The best order of 7 unequal ions on a ring

7 classical particles move on a circle of radius 1: 4 of kind A (charge q = 2), 2 of kind B (charge q = 3) and 1 of kind C (charge q = 4). A pair at chord distance r adds qq′/r. Find the order in the ground state, and enclose its energy E₀.

Bounds, including the cost of other orders, are rounded outwards (lower ones down, upper ones up), and the closest rival's energy down and its slack up. Percentages come from the printed bounds.

Clusters first. Each pair is best off diametrically opposite, which gives AA 6 × 2, AB 8 × 3, AC 4 × 4, BB 1 × 4.5, BC 2 × 6. So E₀ ≥ 68.5. The sum of a triple's three such pair energies has the minimum (certified as below) AAA 6.928 (×4), AAB 9.206 (×12), AAC 11.437 (×6), ABB 12.079 (×4), ABC 14.893 (×8), BBC 19.019 (×1). Each pair lies in 5 triples, and dividing the total by 5 gives E₀ ≥ 78.65. The 35 clusters of 4, divided by 10, give 86.64. The 21 clusters of 5, divided by 10, give 93.29.

In a fixed cyclic order a pair's angle θ stays between 0 and 2π, and with r = 2 sin(θ/2) its energy has a second derivative of at least (1/8)qq′. Under shifts δ with Σqδ = 0, the pairs' Taylor terms ½ × (1/8)qq′(δ − δ′)² add up to (9/8)Σqδ², as Σq = 18. So trial angles with net torques G (per radian) bound their whole order by E ≥ E_trial − Σ (2/9)G²/q. Take AABABAC at 0, 44, 94.3, 144.8, 195.5, 246.5, 303.5 degrees. For each later particle, a row gives the distance, the pair energy and the torque on that particle, each calculated from the angles.
A₁ | 0.749, 5.33893, 6.607 | 1.466, 4.09201, 1.898 | 1.906, 2.09822, 0.333 | 1.982, 3.02765, −0.206 | 1.673, 2.39153, −0.784 | 0.947, 8.45095, −7.864
A₂ | 0.85, 7.059, 7.518 | 1.541, 2.59567, 1.074 | 1.938, 3.09524, 0.393 | 1.962, 2.03918, −0.203 | 1.538, 5.20263, −2.163
B₃ | 0.853, 7.03286, 7.456 | 1.545, 5.82348, 2.392 | 1.941, 3.0905, 0.382 | 1.935, 6.20021, −0.808
A₄ | 0.856, 7.00694, 7.395 | 1.551, 2.579, 1.05 | 1.966, 4.07011, 0.383
B₅ | 0.861, 6.96846, 7.305 | 1.618, 7.41641, 2.694
A₆ | 0.954, 8.38295, 7.72
particle | G | slack
A₁ | 0.016 | 2.84×10⁻⁵
A₂ | −0.012 | 1.60×10⁻⁵
B₃ | −0.006 | 2.67×10⁻⁶
A₄ | 0.035 | 0.000136
B₅ | −0.025 | 4.63×10⁻⁵
A₆ | 0.03 | 0.000100
C₇ | −0.038 | 8.02×10⁻⁵
The rows' pair energies sum to 25.39929 + 19.99172 + 22.14705 + 13.65605 + 14.38487 + 8.38295. The minimum for AABABAC is therefore in [103.96152, 103.96194].

trial for AABABAC | lower | upper | gap/E₀
equal spacing | 101.2 | 104.4 | 3.1%
equilibrium rounded to 5° | 103.61 | 104.01 | 0.38%
equilibrium rounded to 1° | 103.879 | 103.970 | 0.088%
equilibrium rounded to 0.1° | 103.96152 | 103.96194 | 0.00040%
Measured from the final upper bound, the cluster bounds leave 34%, 24%, 17% and 10%.

The closest rival, AABACAB, taken at 0, 43.6, 93.9, 144.8, 201.8, 258.8, 309.7, has the torques −0.01, 0.01, −0.037, 0.036, 0, −0.036, 0.037, so it can't go below its energy less its slack, 103.97070 − 0.00052 = 103.97018. Certifying all 9 orders (up to rotation and reflection) at their equilibria, in interval arithmetic, took 0.02 s.
rank | order | spacings, each to the nearest degree | E, at least
1 | AABABAC | 44, 50, 51, 51, 51, 57, 57 | 103.961898
2 | AABACAB | 44, 50, 51, 57, 57, 51, 50 | 103.97065
3 | AABBAAC | 44, 51, 58, 51, 44, 57, 57 | 103.9827
4 | AAABBAC | 44, 43, 50, 58, 51, 57, 56 | 103.9985
5 | AABAABC | 44, 50, 50, 44, 51, 65, 57 | 104.0244
6 | AAABABC | 44, 43, 50, 51, 51, 65, 57 | 104.0314
7 | AAABACB | 43, 43, 50, 51, 57, 65, 51 | 104.0407
8 | AAAABBC | 44, 43, 43, 50, 58, 65, 57 | 104.080
9 | AAAABCB | 43, 43, 43, 51, 65, 65, 51 | 104.115
The first equilibrium's energy is at most 103.961899. So 103.961898 ≤ E₀ ≤ 103.961899, and the ground state is AABABAC. Any inequivalent order costs at least 0.0087 more, about 0.0084% of E₀.